18 + 10 unequal charges on the sphere S² with the Riesz repulsion 1/r²

28 classical particles lie on the unit sphere in ℝ³: 18 of kind A with charge q = 1 and 10 of kind B with charge q = 4. A pair at chord distance r has the energy qq′ times 1/r². Enclose the lowest total energy E₀.

Bounds are rounded outwards (lower ones down, upper ones up). Unless stated otherwise, gaps come from the printed bounds, and shares of the gap are rounded so that they add up.

With t = x·y = 1 − r²/2, two unit charges have f(t) = 1/(2 − 2t). The zonal polynomials of S² are P₁ = t, P₂ = (3t² − 1)/2, P₃ = (5t³ − 3t)/2, P₄ = (35t⁴ − 30t² + 3)/8, … By the addition theorem, Σ_ij z_i z_j P_k(t_ij) ≥ 0 for any weights z.

First take z = q. Then any h = Σ c_k P_k ≤ f with c₁, c₂, … ≥ 0 gives E₀ ≥ [3364c₀ − 178h(1)]/2, as Σq = 58 and Σq² = 178. That is the Delsarte–Yudin problem for M = 1682/89 ≈ 18.899 equal particles. If their low multipoles vanished, a particle's partners would have Σ t^j = M⟨t^j⟩ − 1, with the uniform average ⟨t^j⟩, that is −1, 5.2996, −1, 2.7798, −1, 1.6998, … The best h of degree m touches f at the nodes t of their Gauss or Radau rule, with weights w, and proves 89 Σ w f. The table uses the unrounded t and w.
m | t (w) | f(t) | lower bound
1 | −0.056 (17.9) | 0.4735 | 754
2 | −1 (4.43), 0.254 (13.47) | 0.2500, 0.6706 | 902
3 | −0.608 (8.76), 0.474 (9.14) | 0.3108, 0.9510 | 1015
4 | −1 (1.91), −0.353 (8.87), 0.567 (7.12) | 0.2500, 0.3696, 1.154 | 1065.8
5 | −0.805 (4.57), −0.121 (7.57), 0.622 (5.77) | 0.2771, 0.4460, 1.324 | 1092.6
6 | −1 (0.88), −0.674 (4.93), −0.032 (6.74), 0.638 (5.35) | 0.2500, 0.2987, 0.4846, 1.379 | 1098.4

A single h touches f at the same t for all pairs, whatever their charges. Instead give pairs of the kinds a and b their own h_ab = c_ab + Σ G_k[a, b] P_k ≤ f. If the matrices G_k are positive semidefinite, each multipole term T_k = ½ Σ_ij q_i q_j G_k[a_i, a_j] P_k(t_ij) is nonnegative, and E is a constant plus Σ_pairs qq′(f − h_ab) + Σ T_k. A certificate of degree 4, checked in interval arithmetic, is
h_AA = 0.8325 + 1.278 P₁ + 1.09 P₂ + 0.793 P₃ + 0.398 P₄
h_AB = 0.8184 + 1.114 P₁ + 0.862 P₂ + 0.522 P₃ + 0.205 P₄
h_BB = 0.7818 + 0.972 P₁ + 0.682 P₂ + 0.348 P₃ + 0.106 P₄
The G_k pass an exact positivity test, with determinants 0.0012, 0.00034, 0.0035, 0.00016. The constant is qq′c_ab for each pair, less ½q² Σ_k G_k[a, a] for each particle:
E₀ ≥ 153 × 0.8325 + 720 × 0.8184 + 720 × 0.7818 − 9 × 3.559 − 80 × 2.108 = 1078.8455.

Semidefinite programs give the best certificates. The middle columns are the dual optimum's nearest shell with at least 0.05 partners, as t (partners), and are uncertified.
degree | A around A | A around B | B around B | lower bound | seconds
1 | 0.017 (17) | −0.036 (18) | −0.091 (9) | 755 | 0.1
2 | 0.354 (11.82) | 0.282 (14.04) | 0.202 (6.65) | 905 | 0.1
4 | 0.702 (7.99) | 0.603 (6.19) | 0.483 (4.12) | 1079.1 | 0.2
6 | 0.816 (4.45) | 0.692 (4.68) | 0.525 (3.39) | 1130.9 | 0.3
9 | 0.847 (1.93) | 0.723 (5.51) | 0.528 (2.21) | 1143.27 | 0.5
15 | 0.84 (1.65) | 0.731 (5.56) | 0.558 (1.49) | 1145.29 | 0.9
24 | 0.84 (1.66) | 0.731 (5.56) | 0.558 (1.49) | 1145.30 | 1.5

The best of 800 numerical descents (point group C1) has its nearest pairs in these ranges (up to four in a row).
pairs | t (partners) | energy of all such pairs
A around A | 0.86 to 0.82 (2.11), 0.74 (0.11), 0.58 to 0.3 (3), 0.2 to −0.12 (4.22) | 130.27
A around B | 0.76 to 0.68 (4.8), 0.4 to 0.24 (3.1), 0.12 to 0.1 (0.2), −0.02 to −0.68 (7.6) | 595.86
B around B | 0.59 to 0.54 (1.8), 0.46 (0.2), 0.31 (0.2), 0.21 to −0.04 (2.6) | 421.17
So 1145.30 ≤ E₀ ≤ 1147.30. Relative to the upper bound, the gap is 4.3% with a single h of degree 6, and with matrices 34% at degree 1, 21% at 2, 5.9% at 4, 1.4% at 6, 0.35% at 9, 0.18% at 15 and 0.17% at 24.

From unrounded values, the last gap comes from f − h on AB pairs (23%), f − h on BB pairs (23%), T₃ (12%), f − h on AA pairs (6%) and other terms, each no larger (36% in all). In the degree-24 certificate, the top eigenvectors of G₁, G₂, …, times the charges, weight a B 3.14, 2.72, 2.27, 1.77, 1.25, 0.68, 0.09, −0.54 times as much as an A, against the charge ratio 4.